Is BrBeI linear or bent?

Let ρ be the departure of the Br–Be–I angle of BrBeI from 180°, in radians, and model the bend as motion in a whole plane with radius ρ. In cm⁻¹,

H = −1.62∇² + V, V = 5096ρ² + 765ρ⁴.

V was fitted to CCSD(T)/def2-TZVPP energies along a relaxed scan to ρ = 0.8 (rms error 0.9 cm⁻¹), and K = 1.62 comes from the mass-weighted length of that path's inner part; the rounded numbers define H. Its levels E(n, ℓ) have n radial nodes and angular momentum ℓ. Bound γ = 1 − 4[E(0,1) − E(0,0)]/[E(1,0) − E(0,0)], which is −1 for a harmonic linear molecule and +1 for a rigidly bent one. All claims are about this model, not about experiment.

Bounds, including derived ones, are rounded outwards (lower ones down, upper ones up). Slacks come from the printed numbers.

V is lowest at 180°, with harmonic quantum 2√(1.62·5096) = 181.7. Put t = ρ². The uncertainty relation in sector ℓ is ⟨−∇²⟩⟨t⟩ ≥ (ℓ + 1)², so a line under V(t) gives a bound. V exceeds its tangent at t = b by 765(t − b)². For ℓ = 0, b = 0.02 gives −0.306 + 2√(1.62·5126.6), so E(0,0) ≥ 181.95. For ℓ = 1, b = 0.04 gives −1.224 + 4√(1.62·5157.2), so E(0,1) ≥ 364.39. For ℓ = 2, b = 0.05 gives −1.913 + 6√(1.62·5172.5), so E(0,2) ≥ 547.32.

From above, the radial function ρ^p exp(−kt) has ⟨tʲ⟩ = (p + 1)…(p + j)/(2k)ʲ and kinetic energy 2Kk(1 + ℓ²/p), or 2Kk at ℓ = 0. For ℓ = 0, p = 0 and k = 28.2 give kinetic energy 91.36800 and ⟨V⟩ = 90.35461 + 0.48099, so E(0,0) ≤ 182.2036. For ℓ = 1, p = 1 and k = 28.3 give kinetic energy 183.38400 and ⟨V⟩ = 180.07067 + 1.43278, so E(0,1) ≤ 364.8875. For ℓ = 2, p = 2 and k = 28.3 give kinetic energy 275.07600 and ⟨V⟩ = 270.10601 + 2.86556, so E(0,2) ≤ 548.0476.

Barta's bound, the least local energy Hψ/ψ of a nodeless radial function, can follow the shape of V. The function exp(−30.0785t)(1 + 1.09t)^1.8 has local energy

(182.195 + 398.217t + 159.124t² + 756.949t³ + 908.896t⁴)/(1 + 1.09t)²,

which dips to 182.19492 at t = 0 and 182.19464 at t = 0.036. The table gives its minimum, checked by Sturm's theorem, and each bound's slack, which is its distance to the opposite bound in the last row of the final table, relative to the zero-point energy 182.2.

ℓ | Barta's function | bound | slack | slack of the tangent | slack from above
0 | exp(−30.0785t)(1 + 1.09t)^1.8 | 182.1946 | 0.0048% | 0.14% | 0.00018%
1 | ρ exp(−31.6535t)(1 + 0.614t)^5.7 | 364.871 | 0.0084% | 0.27% | 0.00069%
2 | ρ² exp(−32.0883t)(1 + 0.549t)^7.1 | 548.020 | 0.014% | 0.40% | 0.0013%

E(1,0) has a node, so Barta's bound does not reach it. Write V = −4.18914 + 5209.22ρ² + 765(ρ² − 0.074)², and replace the square of R = ρ² − 0.074 by RPR ≤ R², where P projects on N states of the oscillator in front, as Bazley and Fox do. That lowers every level and leaves a finite matrix. With Ritz values from above, in N + 1 states:

N | E(0,0) | E(0,1) | E(0,2) | E(1,0) | γ | time
1 | [181.96, 182.21] | [364.41, 364.89] | [547.33, 548.05] | [547.2, 548.6] | [−1.005, −0.987] | 10 ms
2 | [182.20326, 182.20328] | [364.88624, 364.88625] | [548.04520, 548.04522] | [547.57, 548.53] | [−1.0000, −0.9947] | 10 ms
3 | [182.20327, 182.20328] | [364.88624, 364.88625] | [548.04520, 548.04522] | [548.52304, 548.52307] | [−0.994793, −0.994792] | 10 ms

So in this model BrBeI is close to the linear limit. E(1,0) − E(0,2), which is zero for an oscillator, lies in [0.47782, 0.47787]; first order in 765ρ⁴ gives 2·765·1.62/5096 = 0.486.

Gaps and ratios use the printed bounds unless stated. Intermediate decimals and uncertified values are each rounded from full precision. The verdict uses the row N = 3.